Euler–Rayleigh sums for a finite-range well in three dimensions

(a) A particle in three dimensions has H = p² − λv, with ħ = 1, v = 1 + 3r for r < 1 and v = 0 beyond. Enclose the coupling λ₁ above which it has a negative level with angular momentum ℓ = 2. Also bound the next such coupling λ₂ with the same symmetry.
(b) As in (a), with v = 1 + 3r² in place of 1 + 3r.
(c) As in (a), with v = 1 + 3r³ in place of 1 + 3r.

Bounds are rounded outwards (lower ones down, upper ones up). Gaps and percentages come from the rounded numbers as printed.

(a) Writing ψ = r²Yf(r), with Y a spherical harmonic, makes f a radial function in 7 dimensions, with ∇²f = f″ + 6f′/r and weight r⁶. At zero energy f ∝ 1/r⁵ outside, so f′(1) = −5f(1). The regular solution of −∇²f = λvf is Σ(−λ)ᵏfₖ, with f₀ = 1, and each rⁿ in vfₖ puts rⁿ⁺²/((n + 2)(n + 7)) into fₖ₊₁. With cₖ = fₖ(1) + fₖ′(1)/5, Σ(−λ)ᵏcₖ is entire of order ½ and equals Π(1 − λ/λⱼ). Newton's identities give sₖ = Σλⱼ⁻ᵏ, and sₖ^(−1/k) < λ₁ < sₖ₋₁/sₖ.

Order 1:
  f₁ = r²/14 + r³/8
  c₁ = 1/10 + 1/5 = 3/10
  s₁ = c₁ = 3/10
so λ₁ ≥ 3.33.

Order 2:
  f₂ = r⁴/504 + 19r⁵/2800 + r⁶/176
  c₂ = 1/280 + 19/1400 + 1/80 = 83/2800
  s₂ = c₁s₁ − 2c₂ = 9/100 − 83/1400 = 43/1400
so λ₁ ≥ 5.7 and λ₁ ≤ 9.77.

Order 3:
  f₃ = r⁶/33264 + 107r⁷/705600 + 401r⁸/1601600 + r⁹/7392
  c₃ = 1/15120 + 107/294000 + 401/616000 + 1/2640 = 15451/10584000
  s₃ = c₁s₂ − c₂s₁ + 3c₃ = 129/14000 − 249/28000 + 15451/3528000 = 3317/705600
so λ₁ ≥ 5.969 and λ₁ ≤ 6.534.

So 5.969 ≤ λ₁ ≤ 6.534, a gap of 9.4% of λ₁ itself. Numerically (uncertified) λ₁ ≈ 6.0232. On the same scale the lower bounds 3.330, 5.700 and 5.969 miss it by 45%, 5.4% and 0.90%, and the upper bounds 9.770 and 6.534 by 62% and 8.5%.

Removing the first term from s₂, which works best, gives λ₂ ≥ (43/1400 − 1/6.534²)^(−1/2) ≥ 11.7, against about 20.9 (uncertified).

(b) Order 1:
  f₁ = r²/14 + r⁴/12
  c₁ = 1/10 + 3/20 = 1/4
  s₁ = c₁ = 1/4
so λ₁ ≥ 4.

Order 2:
  f₂ = r⁴/504 + 25r⁶/5544 + r⁸/416
  c₂ = 1/280 + 5/504 + 1/160 = 199/10080
  s₂ = c₁s₁ − 2c₂ = 1/16 − 199/5040 = 29/1260
so λ₁ ≥ 6.59 and λ₁ ≤ 10.87.

Order 3:
  f₃ = r⁶/33264 + 29r⁸/288288 + 1531r¹⁰/14414400 + r¹²/28288
  c₃ = 1/15120 + 29/110880 + 1531/4804800 + 1/8320 = 66293/86486400
  s₃ = c₁s₂ − c₂s₁ + 3c₃ = 29/5040 − 199/40320 + 66293/28828800 = 2809/900900
so λ₁ ≥ 6.845 and λ₁ ≤ 7.382.

So 6.845 ≤ λ₁ ≤ 7.382, a gap of 7.8% of λ₁ itself. Numerically (uncertified) λ₁ ≈ 6.8906. On the same scale the lower bounds 4.000, 6.590 and 6.845 miss it by 42%, 4.4% and 0.66%, and the upper bounds 10.870 and 7.382 by 58% and 7.1%.

Removing the first term from s₂, which works best, gives λ₂ ≥ (29/1260 − 1/7.382²)^(−1/2) ≥ 14.6, against about 26.4 (uncertified).

(c) Order 1:
  f₁ = r²/14 + 3r⁵/50
  c₁ = 1/10 + 3/25 = 11/50
  s₁ = c₁ = 11/50
so λ₁ ≥ 4.54.

Order 2:
  f₂ = r⁴/504 + 4r⁷/1225 + 3r¹⁰/2500
  c₂ = 1/280 + 48/6125 + 9/2500 = 3677/245000
  s₂ = c₁s₁ − 2c₂ = 121/2500 − 3677/122500 = 563/30625
so λ₁ ≥ 7.37 and λ₁ ≤ 11.97.

Order 3:
  f₃ = r⁶/33264 + 271r⁹/3704400 + 449r¹²/8330000 + 3r¹⁵/250000
  c₃ = 1/15120 + 271/1323000 + 449/2450000 + 3/62500 = 13843/27562500
  s₃ = c₁s₂ − c₂s₁ + 3c₃ = 6193/1531250 − 40447/12250000 + 13843/9187500 = 1687/750000
so λ₁ ≥ 7.632 and λ₁ ≤ 8.173.

So 7.632 ≤ λ₁ ≤ 8.173, a gap of 7.0% of λ₁ itself. Numerically (uncertified) λ₁ ≈ 7.6750. On the same scale the lower bounds 4.540, 7.370 and 7.632 miss it by 41%, 4.0% and 0.56%, and the upper bounds 11.970 and 8.173 by 56% and 6.5%.

Removing the first term from s₂, which works best, gives λ₂ ≥ (563/30625 − 1/8.173²)^(−1/2) ≥ 17.1, against about 31.1 (uncertified).